Six neutrons in the 1g9/2 shell with a delta force: bounds on the lowest I = 4 level

Six neutrons occupy one j = 9/2 orbit, a finite basis of 10 states, as in the simplest model of ²¹⁴Pb on a ²⁰⁸Pb core. In MeV,
H = −2 n₀ − 0.48 n₂ − 0.25 n₄ − 0.15 n₆ − 0.08 n₈,
where n_J counts the pairs of angular momentum J = 0, 2, …, 8. The pair energies are those of an attractive contact force, scaled and rounded. Bound E, the lowest of the three levels with total spin I = 4.

Bounds are rounded outwards (lower ones down, upper ones up), and the certificate's collected terms down. Gaps and percentages come from the printed numbers.

⟨H⟩ depends only on the mean n_J ≥ 0, so minimizing it under any conditions that every state obeys bounds E from below. There are 6·5/2 = 15 pairs, so E ≥ 15·(−2) = −30. Written as a sum over pairs, I² fixes X = 6 n₂ + 20 n₄ + 42 n₆ + 72 n₈ at I(I + 1) + 6·4·j(j + 1) = 20 + 594 = 614. These sum rules give −13.627, at n₀ = 233/36 and n₈ = 307/36.

The square of the rank-k multipole operator (k = 2, …, 9) can't be negative. Recoupled into pairs, it is G_k = 6 + 2 Σ R_k(J) n_J ≥ 0, with R_k(J) = −10{9/2 9/2 J; 9/2 9/2 k} (a 6j symbol). The four holes form pairs too. In a channel of w = 2J + 1 states, reordering the operators counts h_J = n_J + w(1 − 2·6/10) ≥ 0 of them, so n₀ ≥ 1/5, n₂ ≥ 1, n₄ ≥ 9/5, n₆ ≥ 13/5 and n₈ ≥ 17/5. With v particles unpaired (the seniority), the quasi-spin Casimir gives n₀ = (6 − v)(6 − v)/20. The levels divide into 1 with v = 2 and 2 with v = 4, so n₀ ≤ 4/5.

Of these 14 inequalities the minimum violates eight. Each step imposes the violated one that raises the bound most. Only the closest runners-up are named, and bounds come from the unrounded minima.
1. Imposing n₀ ≤ 4/5 gives E ≥ −5.212, at n₀ = 4/5, n₂ ≈ 6.19 and n₈ ≈ 8.01. In its place, G₃ (which was −15) would give −7.346, G₉ (which was −6.9) would give −7.385 and G₅ (which was −11) would give −7.518.
2. G₃ = 6 − (858 n₀ + 299 n₂ − 347 n₄ − 160 n₆ + 420 n₈)/429 is −7.76 there. Imposing G₃ ≥ 0 gives E ≥ −4.503, at n₀ = 4/5, n₂ ≈ 3.31, n₆ ≈ 6.34 and n₈ ≈ 4.55. In its place, G₉ (which was −2.4) would give −4.658, n₆ ≥ 13/5 would give −4.921 and n₄ ≥ 9/5 would give −4.950.
3. Imposing n₄ ≥ 9/5 gives E ≥ −4.499, at n₀ = 4/5, n₂ ≈ 2.94, n₄ = 9/5, n₆ ≈ 4.04 and n₈ ≈ 5.43. In its place, G₆ (which was −1.8) would give −4.501.
Now all 14 hold. For a certificate, subtract the conditions with rounded multipliers, collect terms, and give all 15 pairs the lowest coefficient:
H ≥ H − 1.362 (4/5 − n₀) − 0.09137 G₃ − 0.002095 h₄ − 0.006451 (X − 614)
≥ 2.32686 − 0.45526 n₀ − 0.45503 n₂ − 0.45503 n₄ − 0.45502 n₆ − 0.45502 n₈
≥ 2.32686 − 15·0.45526 ≥ −4.503. The unrounded certificate, which isn't printed, proves the stronger −4.499.
Leaving out one group at a time, the linear program falls to −5.706 without seniority, to −4.660 without the odd-rank G_k and to −4.501 without the hole pairs, and can spare the even-rank G_k.

Trial states in this sector bound E from above. One of greatest G₂, with n_J ≈ 0.20, 3.06, 2.80, 3.47, 5.47, gives E ≤ −3.526. The best I = 4 vector in 13 determinants (8 ms), with n_J ≈ 0.80, 1.68, 2.84, 5.00, 4.68, gives E ≤ −4.239. (The state of seniority 2 does as well, to three decimals.) The best vector's excess of 0.264 MeV over −4.503 comes from the certificate's terms (multiplier times value in the unrounded state), led by 0.09137·2.81 for G₃ (97%).

For O of the form a†a†a† (T1) or a†a†a (T2), the three-body terms of O†O + OO† ≥ 0 cancel, which leaves 22 matrix conditions on the n_J, of size ≤ 5. Step 3 violates eight, above all T2 at rank 3/2. That one implies −105 n₀ − 78 n₂ + 239 n₄ + 52 n₆ − 89 n₈ ≥ 0, where step 3 has −156, and this cut alone gives −4.497. With all 22, a minimum (uncertified) has n_J ≈ 0.80, 2.52, 2.62, 3.53, 5.53.
conditions | E ≥ | gap | time
sum rules | −13.627 | 489% | <1 ms
linear program | −4.499 | 14% | 1 ms
+ T1 | −4.498 | 13% | 20 ms
+ T2 | −4.436 | 10% | 50 ms
Gaps to the upper bound are shares of the 1.92 MeV spread of the pair energies. So −4.436 ≤ E ≤ −4.239 MeV, with the lower bound from the T2 row, whose own certificate isn't printed.

Nearby spins have these numbers of levels, two lower bounds and upper bound.
I | levels | linear program | + T1, T2 | E ≤
0 | 2 | −5.99 | −5.99 | −5.98
2 | 2 | −4.59 | −4.52 | −4.46
3 | 1 | −3.74 | −3.62 | −3.19
4 | 3 | −4.50 | −4.44 | −4.23
5 | 1 | −3.62 | −3.52 | −3.27
6 | 3 | −4.36 | −4.30 | −4.13
7 | 1 | −3.45 | −3.35 | −3.23
8 | 2 | −4.17 | −4.10 | −4.06
The ground state lies at or below −5.98. Run on all 11 possible spins, listed or not, the linear program proves that it has I = 0, the least bound among the rest being −4.59 at I = 2.